Chiral XY chain in the potential (1 − cos x) + 0.4(1 − cos 3x)

An infinite classical chain has planar spins at angles xᵢ, and H = Σ [W(xᵢ₊₁ − xᵢ) + V(xᵢ)], with W(d) = 1 − cos(d − a) and V(x) = (1 − cos x) + 0.4(1 − cos 3x). Bound the least energy per site, E₀, over all configurations and mean twists, for a = 35°, 75°, 100°, 110°, 130° and 165°.

Bounds are rounded outwards (lower ones down, upper ones up). Gaps come from the printed bounds.

Give the link from x to y the energy W(y − x) + (V(x) + V(y))/2 + u(y) − u(x). For any bounded u the last two terms telescope, so the cheapest link bounds E₀ from below. The symmetry (x, y) → (−y, −x) allows an odd u, so take u = Σ bₘ sin mx, with m = 1 to n. A linear program chooses the bₘ, and interval arithmetic on a refined grid, with a bound on the curvature between its points, proves each minimum. By periodicity only |y − x − a| ≤ π matters.

For a = 35°, the trial state, from a search of periodic ones, has every x = 0°. It gives E₀ ≤ 0.18085, while states with mean steps of 51.4° and 60° lie 358% and 418% higher (such comparisons use unrounded energies, and omit rivals with periods over 7 sites, which can lie closer or slightly lower). With u = 0 a cheapest link runs from about −8° to 8°, and changes sin x by 0.28, which a chain cannot do on average. Percentages are relative to the upper bound.

n | bₘ | lower bound | gap
0 | – | 0.0987 | 45%
1 | 0.58 | 0.18083 | 0.011%

For a = 75°, the trial state has every x = 0°. It gives E₀ ≤ 0.74119, while states with mean steps of 51.4° and 60° lie 21% and 24% higher. With u = 0 a cheapest link runs from about −18° to 18°, and changes sin x by 0.62.

n | bₘ | lower bound | gap
0 | – | 0.436 | 41%
1 | 0.63 | 0.7012 | 5.4%
2 | 0.719, 0.120 | 0.74116 | 0.0040%

For a = 100°, the trial state takes x = 12.9°, 113.7°, 246.3°, 347.1° and repeats 360° further on, a mean step of 90°. It gives E₀ ≤ 0.98966, while states with mean steps of 102.9° and 120° lie 1.2% and 2.8% higher. With u = 0 a cheapest link runs from about 0° to 101°, and changes sin x by 0.98.

n | bₘ | lower bound | gap
0 | – | 0.686 | 31%
1 | 0.327 | 0.9763 | 1.3%
2 | 0.3274, 0.0020 | 0.9787 | 1.1%
3 | 0.3501, 0.0475, −0.0360 | 0.98622 | 0.35%
5 | not listed | 0.98959 | 0.0071%

For a = 110°, the trial state takes x = 0°, 111.6°, 248.4° and repeats 360° further on, a mean step of 120°. It gives E₀ ≤ 0.97353, while states with mean steps of 102.9° and 90° lie 2.6% and 4.5% higher. With u = 0 a cheapest link runs from about −105° to 2°, and changes sin x by 1.0.

n | bₘ | lower bound | gap
0 | – | 0.690 | 29%
1 | 0.294 | 0.9608 | 1.3%
2 | 0.2760, −0.0217 | 0.9624 | 1.1%
3 | 0.2549, −0.0143, −0.0555 | 0.97268 | 0.087%

For a = 130°, the trial state takes x = 111.7°, 248.3°, 360° and repeats 360° further on, a mean step of 120°. It gives E₀ ≤ 0.97388, while states with mean steps of 102.9° and 144° lie 9.1% and 15% higher. With u = 0 a cheapest link runs from about −112° to 5°, and changes sin x by 1.0.

n | bₘ | lower bound | gap
0 | – | 0.738 | 24%
1 | 0.236 | 0.96528 | 0.88%
2 | 0.2087, −0.0391 | 0.96829 | 0.57%
3 | 0.2316, −0.0361, 0.0478 | 0.97382 | 0.0062%

For a = 165°, the trial state takes x = 16.2°, 234° and repeats 360° further on, a mean step of 180°. It gives E₀ ≤ 1.12805, while states with mean steps of 154.3° and 144° lie 2.6% and 4.8% higher. With u = 0 a cheapest link runs from about −122° to 13°, and changes sin x by 1.1.

n | bₘ | lower bound | gap
0 | – | 0.957 | 15%
1 | 0.14 | 1.0992 | 2.6%
2 | 0.1085, −0.0775 | 1.1091 | 1.7%
3 | 0.1053, −0.0904, 0.0060 | 1.1152 | 1.1%
5 | not listed | 1.12778 | 0.024%

The lower bounds took 5 s.